Temple and Schur bounds for Mn₄ as an open chain of 4

All 4 sites are Mn²⁺ (s = 5/2). H = Σ J Sᵢ·Sⱼ over 3 bonds (model values, cm⁻¹):
J = 4 on 2–3, 3–4
J = 3 on 1–2
Bound E(S), the lowest energy of total spin S, and find the ground state's spin.

Bounds are rounded outwards (lower ones down, upper ones up), and the squared elements w and the terms of Schur's sum are rounded up. Errors and differences come from the printed numbers.

With S(…) summing spins, H is H₀ = 4 S(2,4)·S₃ plus V = 3 S₁·S₂. If S(2,4) and S(2,3,4) have spins a and b, H₀ has Kambe's levels ε = −2 a(a+1) + 2 b(b+1) − 17.5. Also 3 S₁·S₂ ≥ −3×(5/2)×(5/2 + 1) = −26.25.

By Weyl, a sector's nth level is at least its nth ε − 26.25; ρ is this bound for n = 2. Its first Kambe state has ⟨H⟩ = η ≥ E, where each bond of V adds J × projection factors × the dot product of the groups it joins. V's squared elements w to other states follow from 6j symbols, and only nonzero ones are listed. Temple gives E ≥ η − Σw/(ρ − η) if η < ρ. The Schur complement gives E ≥ L if L < ρ and Σ w/(ε − 26.25 − L) ≤ η − L.

S = 0, 6 multiplets: (a, b) = (5, 5/2) at ε = −60, (4, 5/2) at −40, (3, 5/2) at −24, (2, 5/2) at −12, …
  η = −60 + 3×(6/7)×(−35/4) = −82.5, and ρ = −66.25.
  To (4, 5/2) at −40: w = 3²×275/144 < 17.19
  Temple: E ≥ −82.5 − 17.19/16.25 ≥ −83.558.
  Schur: L = −83.497 works, as 17.19/17.247 ≤ 0.9967 ≤ 0.997.

S = 1, 15 multiplets: (a, b) = (5, 5/2) at ε = −60, (4, 3/2) at −50, (5, 7/2) at −46, (4, 5/2) at −40, …
  η = −60 + 3×(6/7)×(−31/4) = −1119/14, between −79.92858 and −79.92857, and ρ = −76.25.
  To (4, 3/2) at −50: w = 3²×77/54 < 12.834
  To (5, 7/2) at −46: w = 3²×75/98 < 6.8878
  To (4, 5/2) at −40: w = 3²×10571/7056 < 13.484
  To (4, 7/2) at −26: w = 3²×25/2646 < 0.085035
  Temple: E ≥ −79.92858 − 33.290835/3.67857 ≥ −88.979, worse than Weyl's −86.25.
  Schur: L = −83.202 works, as 12.834/6.952 + 6.8878/10.952 + 13.484/16.952 + 0.085035/30.952 ≤ 1.84609 + 0.62891 + 0.79543 + 0.00275 = 3.27318 ≤ 3.27342.

S = 2, 21 multiplets: (a, b) = (5, 5/2) at ε = −60, (4, 3/2) at −50, (5, 7/2) at −46, (3, 1/2) at −40, …
  η = −60 + 3×(6/7)×(−23/4) = −1047/14, between −74.7858 and −74.7857, and ρ = −76.25.
  To (4, 3/2) at −50: w = 3²×11/3 = 33
  To (5, 7/2) at −46: w = 3²×405/196 < 18.6
  To (4, 5/2) at −40: w = 3²×5819/7056 < 7.423
  To (4, 7/2) at −26: w = 3²×5/196 < 0.2296
  Temple fails, as η ≥ ρ.
  Schur: L = −82.425 works, as 33/6.175 + 18.6/10.175 + 7.423/16.175 + 0.2296/30.175 ≤ 5.3442 + 1.8281 + 0.459 + 0.0077 = 7.639 ≤ 7.6392.

S = 3, 24 multiplets: (a, b) = (5, 5/2) at ε = −60, (4, 3/2) at −50, (5, 7/2) at −46, (3, 1/2) at −40, …
  η = −60 + 3×(6/7)×(−11/4) = −939/14, between −67.0715 and −67.0714, and ρ = −76.25.
  To (4, 3/2) at −50: w = 3²×11/2 = 49.5
  To (5, 7/2) at −46: w = 3²×675/196 < 31
  To (4, 5/2) at −40: w = 3²×1331/7056 < 1.698
  To (4, 7/2) at −26: w = 3²×25/588 < 0.3827
  Temple fails, as η ≥ ρ.
  Schur: L = −81.046 works, as 49.5/4.796 + 31/8.796 + 1.698/14.796 + 0.3827/28.796 ≤ 10.3212 + 3.5244 + 0.1148 + 0.0133 = 13.9737 ≤ 13.9745.

Diagonalization certifies −83.13754 ≤ E(0) ≤ −83.13753. Errors from that upper end, relative to η − E ≈ −82.5 + 83.13753 = 0.63753, with Schur and Ritz keeping the lowest Kambe states exactly:
  Weyl: ≥ −86.25 (488%)
  Temple: ≥ −83.558 (66%)
  1 state: ≥ −83.497 (56%), ≤ −82.5 (100%)
  2 states: ≥ −83.151 (2.1%), ≤ −83.111 (4.2%)
  3 states: ≥ −83.13794 (0.064%), ≤ −83.13664 (0.14%)
  5 states: ≥ −83.13754 (<0.01%), ≤ −83.13753 (<0.01%)
Second-order perturbation theory, −82.5 − 17.19/20 ≈ −83.360, is too low by 35% of η − E.

For other spins Weyl gives E(4) ≥ −86.25 from (5, 5/2), E(5) ≥ −86.25 from (5, 5/2), E(6) ≥ −72.25 from (5, 7/2), and no less for the rest. Schur improves that to E(4) ≥ −79.014 and E(5) ≥ −73.351. That leaves S = 0 and 1 open. With every sector diagonalized, E(0) ≤ −83.13753 and any other spin has E ≥ −81.536, so 0 is lowest, by at least 1.60153 cm⁻¹.